Quantum Max Cut on a graph with 11 vertices and 18 edges

On 11 qubits, hᵢⱼ = (1 − SWAPᵢⱼ)/2 projects on a singlet. Bound the top eigenvalue λ of Σ hᵢⱼ over the 18 edges 1–2, 1–4, 2–3, 2–5, 2–6, 3–4, 4–5, 4–6, 4–7, 4–8, 4–10, 4–11, 7–8, 7–9, 8–9, 9–10, 9–11, 10–11.

Bounds are rounded outwards (lower ones down, upper ones up). Percentages come from the printed bounds, and the share of λ that the cut achieves is rounded down.

Any state's score bounds λ from below. A maximum cut, {1,3,5,6,7,8,10,11} | {2,4,9}, misses 7–8, 10–11, and scores 16/2 as a product state. Singlets on the matching 1–2, 4–8, 7–9, 10–11 leave 1/4 on the other edges, and score 4 + 14/4 = 7.5.

From above, a star of d edges has Σh ≤ (d+1)/2, so the positive parts of 2⟨h⟩ − 1 form a fractional matching. Its dual, yᵢ + yⱼ ≥ 1 with y = 1 on {2,4} and 1/2 on {7…11} (0 elsewhere), gives λ ≤ (18 + 4.5)/2 = 11.25.

Squares of Hermitian operators are nonnegative, and expand by h² = h and {hᵢⱼ, hᵢₖ} = (hᵢⱼ + hᵢₖ − hⱼₖ)/2. Images are under the 192 symmetries generated by (10 11), (7 8), (7 10)(8 11), (5 6), (3 5) and (1 3).
  (5 − 2(h₁,₂ + h₂,₃ + h₂,₅ + h₂,₆))² = 25 − 10(h₁,₂ + h₂,₃ + h₂,₅ + h₂,₆) − 2(h₁,₃ + h₁,₅ + h₁,₆ + h₃,₅ + h₃,₆ + h₅,₆), weight 27
  (9 − 2(h₁,₄ + h₃,₄ + h₄,₅ + h₄,₆ + h₄,₇ + h₄,₈ + h₄,₁₀ + h₄,₁₁))² ≤ 81 − 18(h₁,₄ + h₃,₄ + h₄,₅ + h₄,₆ + h₄,₇ + h₄,₈ + h₄,₁₀ + h₄,₁₁) − 2(h₇,₈ + h₁₀,₁₁) (non-edges dropped), weight 15
  (5 − 2(h₇,₉ + h₈,₉ + h₉,₁₀ + h₉,₁₁))² = 25 − 10(h₇,₉ + h₈,₉ + h₉,₁₀ + h₉,₁₁) − 2(h₇,₈ + h₇,₁₀ + h₇,₁₁ + h₈,₁₀ + h₈,₁₁ + h₁₀,₁₁), weight 3
  (3 − 2(h₇,₈ + h₇,₉ + h₈,₉))² = 9 − 6(h₇,₈ + h₇,₉ + h₈,₉), weight 40, 2 images
The weighted sum is ≥ 0, with constant 27×25 + 15×81 + 3×25 + 2×40×9 = 2685. Dropping non-edges, each coefficient of −h should reach 270:
  1–2, 2–3, 2–5, 2–6: 27×10 = 270
  1–4, 3–4, 4–5, 4–6: 15×18 = 270
  4–7, 4–8, 4–10, 4–11: 15×18 = 270
  7–8, 10–11: 15×2 + 3×2 + 40×6 = 276
  7–9, 8–9, 9–10, 9–11: 3×10 + 40×6 = 270
So λ ≤ 2685/270 < 9.9445.

Diagonalization certifies 9.41794 ≤ λ ≤ 9.41795. Measured from the lower end, the stars are 19% off and these squares 5.6%. At level k of a hierarchy, a semidefinite program finds the best sum of squares of degree-k polynomials in Paulis or swaps:
  Pauli level 1 (13 moments): λ ≤ 15.0001, 59% off
  swap level 1 (83 moments): λ ≤ 9.5627, 1.5% off
  Pauli level 2 (83 moments, 0.1 s): λ ≤ 9.4910, 0.78% off
  swap level 1 plus products of two edges (158 moments, 0.3 s): λ ≤ 9.41798, <0.001% off

Uncertified ⟨h⟩ at swap level 1 (in brackets, the top eigenstate), for one edge of each symmetry class: 0.62 (0.62) on 1–2, 0.57 (0.55) on 1–4, 0.48 (0.55) on 4–7, 0.33 (0.00) on 7–8, 0.56 (0.62) on 7–9.

Total spin 11/2 scores 0. For each lower total spin S, the top eigenvalue, and its bound from swap level 1 with ⟨hS²⟩ = S(S+1)⟨h⟩ imposed:
  S = 9/2, irrep [10,1], dimension 11 − 1 = 10: x/2 ≈ 4.618, where x² − 14x + 44 = 0; bound 4.619
  S = 7/2, irrep [9,2], dimension 55 − 11 = 44: x/2 ≈ 7.124, where x³ − 22x² + 120x − 136 = 0; bound 7.183
  S = 5/2, irrep [8,3], dimension 165 − 55 = 110: 9.418; bound 9.434
  S = 3/2, irrep [7,4], dimension 330 − 165 = 165: 9.389; bound 9.437
  S = 1/2, irrep [6,5], dimension 462 − 330 = 132: 9.000; bound 9.001
Only S = 3/2 and 5/2 have bounds reaching λ.

By the printed squares alone, the cut achieves 8/9.9445 ≥ 80.4% of λ.